Spectral gap of a quantum graph with nine vertices and 15 wires

The wires are AB, AE, AH, BH, FH, GH, GI of length 1; AC, AD, BF, CE, CF, DG, DI, EI of length 2. The Hamiltonian is −d²/dx², with ψ continuous and outgoing slopes that add up to zero at each vertex, so λ₁ = 0. Bound the gap λ₂. Does deleting a wire raise it or lower it?

Bounds are rounded outwards (lower ones down, upper ones up). Percentages and ratios come from the printed bounds.

No single cut disconnects the graph, so rearrangement compares it with a ring of the same length 23: λ₂ ≥ 4π²/529 ≥ 0.0746.

From above, take ψ linear on each wire, with A = −2, B = −4, C = −7, D = 9, E = −1, F = −6, G = 6, H = −2, I = 8.

wire | ℓ | ∫ψ′² | ∫ψ | ∫ψ²
AB | 1 | 4 | −3 | 28/3
AC | 2 | 25/2 | −9 | 134/3
AD | 2 | 121/2 | 7 | 134/3
AE | 1 | 1 | −3/2 | 7/3
AH | 1 | 0 | −2 | 4
BF | 2 | 2 | −10 | 152/3
BH | 1 | 4 | −3 | 28/3
CE | 2 | 18 | −8 | 38
CF | 2 | 1/2 | −13 | 254/3
DG | 2 | 9/2 | 15 | 114
DI | 2 | 1/2 | 17 | 434/3
EI | 2 | 81/2 | 7 | 38
FH | 1 | 16 | −4 | 52/3
GH | 1 | 64 | 2 | 28/3
GI | 1 | 4 | 7 | 148/3
all | 23 | 232 | 3/2 | 1981/3

With its mean removed, λ₂ ≤ 232/(1981/3 − (3/2)²/23) = 64032/182225 ≤ 0.3514.

On all such functions, ∫ψ′² − 0.33∫ψ² has the diagonal (3.23, 2.06, 0.84, 0.84, 1.45, 1.45, 2.06, 3.56, 1.45) and the off-diagonals −1.055 for ℓ = 1 and −0.61 for ℓ = 2. Of its pivots 3.23, 1.72, 0.702, 0.674, −0.237, 5.34, 1.67, 5.96, 0.215, one is negative, so these functions' gap exceeds 0.33. The rest of a general ψ vanishes at the vertices, adds its energy without a cross term, and costs at least π²/4. By Cauchy–Schwarz, 1/λ₂ ≤ 1/0.33 + 4/π², so λ₂ ≥ 0.2910. Dividing the wires into equal elements, the same two arguments give:

length | nodes | lower | upper | width/upper | time
1 | 17 | 0.316 | 0.328 | 3.7% | 2 ms
1/2 | 40 | 0.3183 | 0.3209 | 0.81% | 2 ms
1/4 | 86 | 0.31865 | 0.31931 | 0.21% | 5 ms
1/8 | 178 | 0.31874 | 0.31891 | 0.053% | 20 ms

On a wire of length ℓ, a solution of energy k² is fixed by its end values, which allows an exact count. The number of levels below k² is Σ⌊kℓ/π⌋ plus the number of negative Gaussian pivots of the vertex matrix with diagonal Σ cot kℓ and off-diagonals −1/sin kℓ.

Here every kℓ is below π, so only the pivots count.

k | pivots, A to I | count
0.5646 | 5.68, 3.02, 1.16, 1.10, −0.830, 6.31, 2.84, 8.97, 1.7×10⁻⁵ | 1
0.56461 | 5.68, 3.02, 1.16, 1.10, −0.830, 6.31, 2.84, 8.97, −0.00025 | 2

The count alone gives 0.318773 ≤ λ₂ ≤ 0.318785, and its lower bound is 4.3 times the first one.

Deleting a wire removes both a connection and some length. The same count is repeated for each wire.

deleted | trial ψ at its vertices | new λ₂ ≥ | new λ₂ ≤ | change of midpoint
AD | −2, 9 | 0.23156 | 0.23157 | −27%
EI | −1, 8 | 0.24407 | 0.24408 | −23%
GH | 6, −2 | 0.17412 | 0.17413 | −45%
CE | −7, −1 | 0.29005 | 0.29006 | −9.0%
AC | −2, −7 | 0.31191 | 0.31193 | −2.2%
FH | −6, −2 | 0.26508 | 0.26509 | −17%
DG | 9, 6 | 0.36199 | 0.36200 | +14%
AB | −2, −4 | 0.30854 | 0.30855 | −3.2%
BF | −4, −6 | 0.33302 | 0.33303 | +4.5%
BH | −4, −2 | 0.31161 | 0.31162 | −2.2%
GI | 6, 8 | 0.31261 | 0.31262 | −1.9%
AE | −2, −1 | 0.31249 | 0.31250 | −2.0%
CF | −7, −6 | 0.35977 | 0.35978 | +13%
DI | 9, 8 | 0.39639 | 0.39640 | +24%
AH | −2, −2 | 0.32011 | 0.32012 | +0.42%

Among these, the largest rise is 24%, for DI, and the largest fall is 45%, for GH.